Classical Heisenberg spins on the double hcp lattice, with J₁, J₁′ and J₁″

The infinite double hcp lattice has sites (0,0,0), (0,0,2) of type A and (0,1,−1), (1,0,1) of type B, repeated with periods (1,1,0), (−1,2,0) and (0,0,4), with metric R² = x² + xy + y² + 2z². Each site has a classical unit vector S in three dimensions, and H = Σ J Sᵢ·Sⱼ, counting each pair once, with couplings labelled by symmetry class.

class | R² | example | pairs per site
1 | 3 | (0,0,0) to (1,0,1), A–B | 3
1′ | 3 | (0,0,0) to (1,1,0), A–A | 3/2
1″ | 3 | (1,0,1) to (0,2,1), B–B | 3/2

Bound the ground-state energy per site, E₀, for (J₁, J₁′, J₁″) = (−20, 21, 7), (−10, −8, 5), (3, 2, 2) and (4, −1, 4).

Decimal bounds are rounded outwards (lower ones down, upper ones up). Gaps come from the printed bounds.

The Luttinger–Tisza method relaxes |S| = 1 on every site to ⟨|S|²⟩ = 1 on average. The energy is then a quadratic form in Fourier modes, so E₀ ≥ min λ(k), where λ is the lowest eigenvalue of Λ = ½ Σ J e^(ik·r), summed over the separations r from one sublattice to another. Here k·r = ux + vy + wz, and the sublattices are those of (0,0,0), (0,0,2), (1,0,1) and (0,1,−1). The nonzero upper entries are
Λ₁₁ = Λ₂₂ = J₁′(cos(2u−v) + cos(u+v) + cos(u−2v))
Λ₁₃ = (1/2)J₁(e^(i(u+w)) + e^(i(−v+w)) + e^(i(−u+v+w)))
Λ₁₄ = (1/2)J₁(e^(i(u−v−w)) + e^(i(v−w)) + e^(i(−u−w)))
Λ₂₃ = (1/2)J₁(e^(i(u−w)) + e^(i(−v−w)) + e^(i(−u+v−w)))
Λ₂₄ = (1/2)J₁(e^(i(u−v+w)) + e^(i(v+w)) + e^(i(−u+w)))
Λ₃₃ = Λ₄₄ = J₁″(cos(2u−v) + cos(u+v) + cos(u−2v))

Symmetric points of the zone, with some exact eigenvalues, are:
k₁ = (0°, 0°, 0°): 3J₁′, 3J₁″, and two more
k₂ = (0°, 0°, 45°)
k₃ = (120°, 0°, 0°): −3J₁″/2 (×2), −3J₁′/2 (×2)
k₄ = (60°, −60°, 0°): −J₁″, −J₁′, and two more
k₅ = (120°, 0°, 45°): −3J₁″/2 (×2), −3J₁′/2 (×2)
k₆ = (120°, 60°, 45°)

For (−20, 21, 7), in terms of each class's mean C = ⟨Sᵢ·Sⱼ⟩, the energy per site is E = −60C₁ + (63/2)C₁′ + (21/2)C₁″ ≥ −102. A squared sum of the spins a, b, c, … of a cluster is never negative, and averaging it over the cluster's symmetry images constrains these means. Brackets give the classes of its pairs. Elaborate squares can do better than simple ones, but are listed only where they match the best bound from λ.
On the regular tetrahedron a (2,−1,0), b (0,0,0), c (1,1,0), d (1,0,1) [ad, bd, cd in class 1; ab, ac, bc in 1′], L₁ = ⟨|a + b + c − 2d|²⟩ = 7 − 12C₁ + 6C₁′ ≥ 0.
On the sites of L₁, ⟨|a + b + c − d|²⟩ = 4 − 6C₁ + 6C₁′, so L₂ = 2 − 3C₁ + 3C₁′ ≥ 0.
On the regular tetrahedron a (0,0,0), b (0,−1,1), c (1,0,1), d (−1,1,1) [ab, ac, ad in 1; bc, bd, cd in 1″], ⟨|b + c + d − a|²⟩ = 4 − 6C₁ + 6C₁″, so L₃ = 2 − 3C₁ + 3C₁″ ≥ 0. So E + 37 = 3L₁ + (9/2)L₂ + (7/2)L₃ ≥ 0.
In floating point, λ = −21.5689, −5.3392, −63/2, −35.1896, −63/2, −29.7797 at the symmetric points. The least found is −35.5716, at k = (97.6°, 48.5°, 0°). A grid of N steps along each reciprocal period misses at most B(2π/N)²/8, where B sums bounds on Λ's second derivatives in those phases. With B = 1373/12, the grids N = 8, 64, 512 (refined only where needed, in interval arithmetic) have the least λ = −35.4138, −35.5716, −35.5716, and so prove E₀ ≥ −44.3, −35.71, −35.5738, in 10 s. The eigenvector there would need |S|² = (1.18, 1.18, 0.82, 0.82) on the sublattices.
Lyons and Kaplan fix ⟨|S|²⟩ on each type of site, so a shift of Λ’s diagonal that sums to zero costs unit spins nothing. Adding 47/14 on A and −47/14 on B lifts the least λ to −247/7, at k = (89.6°, 30.3°, 0°). With B = 1373/12, the grid N = 512 has the least λ = −247/7, and so proves E₀ ≥ −35.2879, in 10 s.
Coplanar spins at azimuth k·r + φ on the site at r (one φ for each sublattice), with k = (0°, 77.6°, 0°), φ = (0°, 0°, 0°, 0°), all at polar angle 90° (as whenever none is given), have C = (0.476490, −0.159436, −0.159436) and E ≤ −35.2857. So −35.2879 ≤ E₀ ≤ −35.2857. Relative to the size of the upper bound, the gaps were 189% (bonds), 4.9% (squares), 0.82% (Luttinger–Tisza) and 0.0062% (Lyons–Kaplan, all from the grid and rounding).

For (−10, −8, 5), E = −30C₁ − 12C₁′ + (15/2)C₁″ ≥ −99/2.
On (0,0,0), (0,−1,1), (1,0,1) [ab, ac in 1; bc in 1″], ⟨|2a − b − c|²⟩ = 6 − 8C₁ + 2C₁″, so L₄ = 3 − 4C₁ + C₁″ ≥ 0. So E + 69/2 = (15/2)L₄ + 12(1 − C₁′) ≥ 0.
Here λ = −40.2806, −33.3141, −15/2, −10.4269, −15/2, −8.1047 at the symmetric points. The least found is −40.2806, at k₁. That is weaker than the bound so far. The eigenvector at (0°, 0°, 0°) would need |S|² = (1.54, 1.54, 0.46, 0.46) on the sublattices.
Adding 39/2 on A and −39/2 on B lifts the least λ to −69/2, at k₁.
Collinear spins with k = (0°, 0°, 0°), φ = (0°, 0°, 0°, 0°) have C = (1, 1, 1) and E = −69/2. So E₀ = −69/2. The gaps were 43% (bonds) and 0 (squares).

For (3, 2, 2), E = 9C₁ + 3C₁′ + 3C₁″ ≥ −15.
On the sites of L₃, ⟨|3a + 2b + 2c + 2d|²⟩ = 21 + 36C₁ + 24C₁″, so L₅ = 7 + 12C₁ + 8C₁″ ≥ 0.
On the sites of L₁, ⟨|2a + 2b + 2c + 3d|²⟩ = 21 + 36C₁ + 24C₁′, so L₆ = 7 + 12C₁ + 8C₁′ ≥ 0. So E + 21/4 = (3/8)L₅ + (3/8)L₆ ≥ 0.
Here λ = −3, −0.3640, −3, −5, −3, −4.1213 at the symmetric points. The least found is −21/4, at k = (80.3°, 10.2°, 0°).
Coplanar spins with k = (0°, 75.5°, 0°), φ = (0°, 0°, 180°, 180°) have C = (−0.50025, −0.12462, −0.12462) and E ≤ −5.2499. So −21/4 ≤ E₀ ≤ −5.2499. The gaps were 186% (bonds) and 0.0019% (squares, at the level of rounding).

For (4, −1, 4), E = 12C₁ − (3/2)C₁′ + 6C₁″ ≥ −39/2.
On the sites of L₃, L₇ = ⟨|2a + b + c + d|²⟩ = 7 + 12C₁ + 6C₁″ ≥ 0. So E + 17/2 = L₇ + (3/2)(1 − C₁′) ≥ 0.
Here λ = −9.6510, −6.8248, −6, −6.2170, −6, −5.2749 at the symmetric points. The least found is −9.6510, at k₁. That is weaker than the bound so far. The eigenvector at (0°, 0°, 0°) would need |S|² = (1.53, 1.53, 0.47, 0.47) on the sublattices.
Adding 5/2 on A and −5/2 on B lifts the least λ to −17/2, at k₁, k₃ and k₅.
Coplanar spins with k = (156.2°, −90°, 90°), φ = (0°, 180°, −29.6°, 29.6°) have C = (−0.889064, 0.685653, 0.685653) and E ≤ −7.5833. Noncoplanar spins with k = (120°, 0°, 0°), φ = (0°, 0°, 0°, 0°) and polar angles (180°, 180°, 48.2°, 48.2°) have C = (−0.66653, 1, 0.16640) and E ≤ −8.4999. So −17/2 ≤ E₀ ≤ −8.4999. The gaps were 129% (bonds) and 0.0012% (squares, at the level of rounding).